A ground-state bootstrap for a spin-½ chain with XYY, YYX, XX and Z terms

Each site n ∈ ℤ has a spin ½, with Pauli matrices Xₙ, Yₙ, Zₙ, and

H = Σₙ [−XₙYₙ₊₁Yₙ₊₂ − YₙYₙ₊₁Xₙ₊₂ − 0.25 XₙXₙ₊₁ + Zₙ].

Without a trial state, bound ⟨ZₙXₙ₊₁⟩ and the energy per site, e, in every translation-invariant ground state.

Bounds are rounded outwards (lower ones down, upper ones up). Widths and percentages come from the printed bounds.

A ground state is stationary and no local operator A can lower its energy, so ⟨[H, A]⟩ = 0 and ⟨A†[H, A]⟩ ≥ 0. Here

[H, Xₙ] = 2i(Yₙ + Xₙ₋₂Yₙ₋₁Zₙ + Xₙ₋₁ZₙYₙ₊₁ + Yₙ₋₁ZₙXₙ₊₁ + ZₙYₙ₊₁Xₙ₊₂),
[H, Yₙ] = 2i(−Xₙ − 0.25Xₙ₋₁Zₙ − 0.25ZₙXₙ₊₁ − Yₙ₋₂Yₙ₋₁Zₙ − ZₙYₙ₊₁Yₙ₊₂),
[H, Zₙ] = 2i(0.25Xₙ₋₁Yₙ + 0.25YₙXₙ₊₁ − Xₙ₋₂Yₙ₋₁Xₙ + Yₙ₋₂Yₙ₋₁Yₙ − Xₙ₋₁XₙYₙ₊₁ − Yₙ₋₁XₙXₙ₊₁ − XₙYₙ₊₁Xₙ₊₂ + YₙYₙ₊₁Yₙ₊₂).

A semidefinite program over locally translation-invariant density matrices on four spins gives only ⟨ZₙXₙ₊₁⟩ ≥ −0.708. Each line adds one equation, or the real part of one inequality, rescaled and with its strings translated to the origin. It was picked for its gain and brevity, from up to 12 violated ones tried at that step. Its value at the previous optimum and the program's new bound follow.
- A = 2X₁X₂ − 2iY₁X₂ − Y₁Y₂: ⟨52Z₁ − 5X₁X₂ + 24Z₁Z₂ − 2X₁X₂Z₃ − 28X₁Y₂Y₃ − 16Y₁X₂Y₃ − 44Y₁Y₂X₃ − 8Y₁Y₂X₃Z₄ − 16Z₁Y₂Y₃X₄⟩ ≤ −24 (was 11.31), and now ⟨ZₙXₙ₊₁⟩ ≥ −0.674.
- A = Z₁Y₂: ⟨4X₁X₂ + 4Z₁X₂ + 4X₁X₃ − 4Y₁Y₃ − X₁Y₂Y₃ + Z₁Z₂X₃ + 4X₁Y₂X₃Y₄ − 4Y₁Y₂Y₃Y₄ + 4Z₁Z₂Y₃Y₄⟩ = 0 (was −2.20), and now ⟨ZₙXₙ₊₁⟩ ≥ −0.670.
- A = X₁Y₂: ⟨Z₁ + 4X₁X₂ − 4X₁Z₂ − 4Y₁Y₂ − 4Z₁X₃ + X₁Z₂X₃ − 4X₁Y₂Z₃Y₄ + 4X₁Z₂Y₃Y₄⟩ = 0 (was 1.03), and now ⟨ZₙXₙ₊₁⟩ ≥ −0.667.
- A = Y₁: ⟨4X₁ + X₁Z₂ + Z₁X₂ + 4Y₁Y₂Z₃ + 4Z₁Y₂Y₃⟩ = 0 (was −0.83), and now ⟨ZₙXₙ₊₁⟩ ≥ −0.662.

Starting afresh from ⟨ZₙXₙ₊₁⟩ ≤ 0.708:
- A = 2X₂ − 2iY₂ − Z₁X₂: ⟨10Z₁ − 5X₁X₂ − 2Y₁Y₂ − 8Z₁Z₂ − 26X₁Y₂Y₃ + 8Y₁X₂Y₃ − 30Y₁Y₂X₃ + 8Z₁Y₂Y₃X₄⟩ ≤ −16 (was 5.66), and now ⟨ZₙXₙ₊₁⟩ ≤ 0.666.
- A = Y₁X₂: ⟨Z₁ + 4X₁X₂ − 4Y₁Y₂ − 4Z₁X₂ − 4X₁Z₃ + X₁Z₂X₃ + 4Y₁Y₂Z₃X₄ − 4Y₁Z₂Y₃X₄⟩ = 0 (was −2.85), and now ⟨ZₙXₙ₊₁⟩ ≤ 0.625.
- A = Z₁Y₂: ⟨4X₁X₂ + 4Z₁X₂ + 4X₁X₃ − 4Y₁Y₃ − X₁Y₂Y₃ + Z₁Z₂X₃ + 4X₁Y₂X₃Y₄ − 4Y₁Y₂Y₃Y₄ + 4Z₁Z₂Y₃Y₄⟩ = 0 (was 2.64), and now ⟨ZₙXₙ₊₁⟩ ≤ 0.611.
- A = X₁ − iY₁: ⟨4Z₁ − X₁X₂ − 6X₁Y₂Y₃ − 6Y₁Y₂X₃⟩ ≤ −4 (was −3.50), and now ⟨ZₙXₙ₊₁⟩ ≤ 0.603.

Starting afresh from e ≤ 1.660:
- A = X₁X₂ − 2iX₁Y₂ − Y₁Y₂: ⟨32Z₁ − 5X₁X₂ + 16Z₁Z₂ − 32X₁Y₂Y₃ − 8Y₁X₂Y₃ − 16Y₁Y₂X₃ − 2Z₁X₂X₃ − 8X₁Y₂Y₃Z₄ − 8Z₁X₂Y₃Y₄⟩ ≤ −16 (was 54.85), and now e ≤ 0.366.
- A = 2X₂ − 2iY₂ − Z₁X₂: ⟨10Z₁ − 5X₁X₂ − 2Y₁Y₂ − 8Z₁Z₂ − 26X₁Y₂Y₃ + 8Y₁X₂Y₃ − 30Y₁Y₂X₃ + 8Z₁Y₂Y₃X₄⟩ ≤ −16 (was 22.67), and now e ≤ −0.231.
- A = X₁X₂ − iY₁X₂ − Y₁Y₂: ⟨20Z₁ − 2X₁X₂ + 8Z₁Z₂ − X₁X₂Z₃ − 10X₁Y₂Y₃ − 8Y₁X₂Y₃ − 14Y₁Y₂X₃ − 4Y₁Y₂X₃Z₄ − 4Z₁Y₂Y₃X₄⟩ ≤ −8 (was 4.56), and now e ≤ −0.444.

The state may be averaged over complex conjugation and over the Pauli strings that commute with H, which settles many equations. With the remaining ones that fit the window (for single strings A within it), and the inequalities of all A on k adjacent spins, the bounds are as follows. Widths are those of e, relative to the estimate |e| ≈ 1.50548 from the trial state below.

spins | k | equations | ⟨ZₙXₙ₊₁⟩ | e | width / |e| | time
3 | 1 | 1 | −0.708 to 0.708 | −2.244 to −0.541 | 113% | 0.05 s
4 | 2 | 5 | −0.620 to 0.528 | −1.717 to −0.670 | 70% | 0.1 s
5 | 3 | 22 | −0.525 to 0.340 | −1.546 to −0.960 | 39% | 1 s
6 | 3 | 94 | −0.469 to 0.303 | −1.546 to −0.976 | 38% | 21 s

A matrix-product state of bond dimension 32 has ⟨ZₙXₙ₊₁⟩ = 0.1153 and proves e ≤ −1.50548. On five spins:

conditions | ⟨ZₙXₙ₊₁⟩
equations only | −0.631 to 0.570
equations, k = 1 | −0.608 to 0.506
equations, k = 2 | −0.579 to 0.461
equations, k = 3 | −0.525 to 0.340
e ≤ −1.50548 only | −0.196 to 0.269
equations, k = 3, e ≤ −1.50548 | −0.045 to 0.176

The interval from commutators, of width 0.865, is 1.9 times wider than the one from the trial energy, of width 0.465. On five spins positivity alone gives e ≥ −1.546, and commutators add nothing to these digits. Without a trial state, the best bounds are −0.469 ≤ ⟨ZₙXₙ₊₁⟩ ≤ 0.303 and −1.546 ≤ e ≤ −0.976. They come from the first table's row for six spins. The programs' certificates are not printed.